Checking a proposed bound for a compass model in a field on an open chain of six sites

Each site has a spin ½ with Pauli matrices X, Y, Z, and a string is a product of these. A bound on the lowest eigenvalue E₀ is claimed by adding the numbered lines. Is the proof sound, and is the claim true?
  (a) H = −X₁X₂ − Z₂Z₃ − Y₃Y₄ − X₄X₅ − Z₅Z₆ − Z₁ − Z₂ − Z₃ − Z₄ − Z₅ − Z₆
    (1) −Z₁ ≥ −1
    (2) −X₁X₂ − Z₂ ≥ −√2, as these anticommute
    (3) −Z₃ ≥ −1
    (4) −Z₂Z₃ ≥ −1
    (5) −Z₄ − Y₃Y₄ − X₄X₅ ≥ −1, as when one string is ±1 the rest have mean 0
    (6) −Z₅ ≥ −1
    (7) −Z₆ ≥ −1
    (8) −Z₅Z₆ ≥ −1
    Claim: E₀ ≥ −7 − √2
  (b) H = −2X₁X₂ − Z₂Z₃ − X₃X₄ − Z₄Z₅ + 2X₅X₆ − 2Y₁ − 2Y₂ − Y₃ − Y₄ − Y₅ − Y₆
    (1) −2Y₁ ≥ −2
    (2) −2X₁X₂ − 2Y₂ − Z₂Z₃ ≥ −3, as these anticommute
    (3) −Y₃ − X₃X₄ − Y₄ ≥ −√3, as these anticommute
    (4) −Z₄Z₅ − Y₅ + 2X₅X₆ ≥ −√6, as these anticommute
    (5) −Y₆ ≥ −1
    Claim: E₀ ≥ −6 − √3 − √6

Proved bounds are rounded outwards (lower ones down, upper ones up). Percentages come from the rounded numbers as printed.

(a) Line by line:
(1) (−Z₁)² = 1, so the minimum is −1.
(2) (−X₁X₂ − Z₂)² = 2, so the minimum is −√2.
(3) (−Z₃)² = 1, so the minimum is −1.
(4) (−Z₂Z₃)² = 1, so the minimum is −1.
(5) (−Z₄ − Y₃Y₄ − X₄X₅)² = 3, so the minimum is −√3, not −1. It is reached where no one string is ±1.
(6) (−Z₅)² = 1, so the minimum is −1.
(7) (−Z₆)² = 1, so the minimum is −1.
(8) (−Z₅Z₆)² = 1, so the minimum is −1.
The left sides add up to H. With line (5) corrected, the argument proves only E₀ ≥ −1 − √2 − 1 − 1 − √3 − 1 − 1 − 1 = −6 − √2 − √3 ≥ −9.1463, against the claimed −7 − √2 ≈ −8.4142.

For an upper bound, start from the state with Z₁ = Z₂ = Z₃ = Z₄ = Z₅ = Z₆ = 1. With c = cos θ and s = sin θ, U = exp(iθG/2) has U†PU = cP + i·sPG if P anticommutes with G. Apply U in turn for
  G = X₃Y₄, c₁ = 24/25, s₁ = 7/25
  G = X₁Y₂, c₂ = 24/25, s₂ = −7/25
  G = Y₄X₅, c₃ = 24/25, s₃ = −7/25
Only products of the fixed strings have nonzero means in the starting state, so ⟨X₁X₂⟩ = −s₂ = 7/25, ⟨Z₂Z₃⟩ = c₁c₂ = 576/625, ⟨Y₃Y₄⟩ = s₁ = 7/25, ⟨X₄X₅⟩ = −c₁s₃ = 168/625, ⟨Z₅Z₆⟩ = ⟨Z₅⟩ = c₃ = 24/25, ⟨Z₁⟩ = ⟨Z₂⟩ = c₂ = 24/25, ⟨Z₃⟩ = c₁ = 24/25, ⟨Z₄⟩ = c₁c₃ = 576/625, ⟨Z₆⟩ = 1. This gives ⟨H⟩ = −7/25 − 576/625 − 7/25 − 168/625 − 24/25 − 24/25 − 24/25 − 24/25 − 576/625 − 24/25 − 1 = −8.472. That is below the claimed bound, so the claim is false.

Hence −9.1463 ≤ E₀ ≤ −8.472, a gap of 8.0% of the trial energy's depth below the spectrum's mean (at 0). Numerically (uncertified) E₀ ≈ −8.4826, so the lower bound has 98% of the slack.

(b) Line by line:
(1) (−2Y₁)² = 4, so the minimum is −2.
(2) (−2X₁X₂ − 2Y₂ − Z₂Z₃)² = 9, so the minimum is −3.
(3) Y₃ and Y₄ commute, and leave the cross term 2(−Y₃)(−Y₄) = 2Y₃Y₄. The square is 3 + 2Y₃Y₄, so the minimum is −√5, not −√3.
(4) (−Z₄Z₅ − Y₅ + 2X₅X₆)² = 6, so the minimum is −√6.
(5) (−Y₆)² = 1, so the minimum is −1.
The left sides add up to H. With line (3) corrected, the argument proves only E₀ ≥ −2 − 3 − √5 − √6 − 1 = −6 − √5 − √6 ≥ −10.6856, against the claimed −6 − √3 − √6 ≈ −10.1815.

For an upper bound, start from the state with Y₁ = Y₂ = Y₃ = Y₄ = Y₅ = Y₆ = 1. Apply U in turn for
  G = X₅Z₆, c₁ = 21/29, s₁ = −20/29
  G = X₁Z₂, c₂ = 15/17, s₂ = 8/17
  G = X₃Z₄, c₃ = 15/17, s₃ = 8/17
  G = X₄Z₅, c₄ = 24/25, s₄ = −7/25
Then ⟨X₁X₂⟩ = s₂ = 8/17, ⟨Z₂Z₃⟩ = 0, ⟨X₃X₄⟩ = s₃ = 8/17, ⟨Z₄Z₅⟩ = −c₃s₄ = 21/85, ⟨X₅X₆⟩ = s₁c₄ = −96/145, ⟨Y₁⟩ = ⟨Y₂⟩ = c₂ = 15/17, ⟨Y₃⟩ = c₃ = 15/17, ⟨Y₄⟩ = c₃c₄ = 72/85, ⟨Y₅⟩ = c₁c₄ = 504/725, ⟨Y₆⟩ = c₁ = 21/29. This gives ⟨H⟩ = −2·(8/17) − 8/17 − 21/85 + 2·(−96/145) − 2·(15/17) − 2·(15/17) − 15/17 − 72/85 − 504/725 − 21/29 ≤ −9.6610. That does not contradict the claim.

On any set of mutually anticommuting strings P, Σ⟨P⟩² ≤ 1, because the operator Σ⟨P⟩P has the mean Σ⟨P⟩² and squares to that same number. These inequalities can be added with weights. The weighted sets
  4 × {X₁X₂, Y₁}
  4 × {X₁X₂, Z₂Z₃, Y₂}
  2 × {Z₂Z₃, X₃X₄, Y₃}
  2 × {X₃X₄, Z₄Z₅, Y₄}
  3 × {Z₄Z₅, X₅X₆, Y₅}
  2 × {X₅X₆, Y₆}
add up to 8⟨X₁X₂⟩² + 6⟨Z₂Z₃⟩² + 4⟨X₃X₄⟩² + 5⟨Z₄Z₅⟩² + 5⟨X₅X₆⟩² + 4⟨Y₁⟩² + 4⟨Y₂⟩² + 2⟨Y₃⟩² + 2⟨Y₄⟩² + 3⟨Y₅⟩² + 2⟨Y₆⟩² ≤ 17. By Cauchy–Schwarz, with each squared coupling divided by its coefficient in that sum,
  ⟨H⟩² ≤ 17·(4/8 + 1/6 + 1/4 + 1/5 + 4/5 + 4/4 + 4/4 + 1/2 + 1/2 + 1/3 + 1/2) = 391/4,
so E₀ ≥ −√391/2 ≥ −9.8869. The claim is true, though its proof was not sound.

Hence −9.8869 ≤ E₀ ≤ −9.6610, a gap of 2.3% of the trial energy's depth below the spectrum's mean (at 0). Numerically E₀ ≈ −9.8278, so the upper bound has 74% of the slack.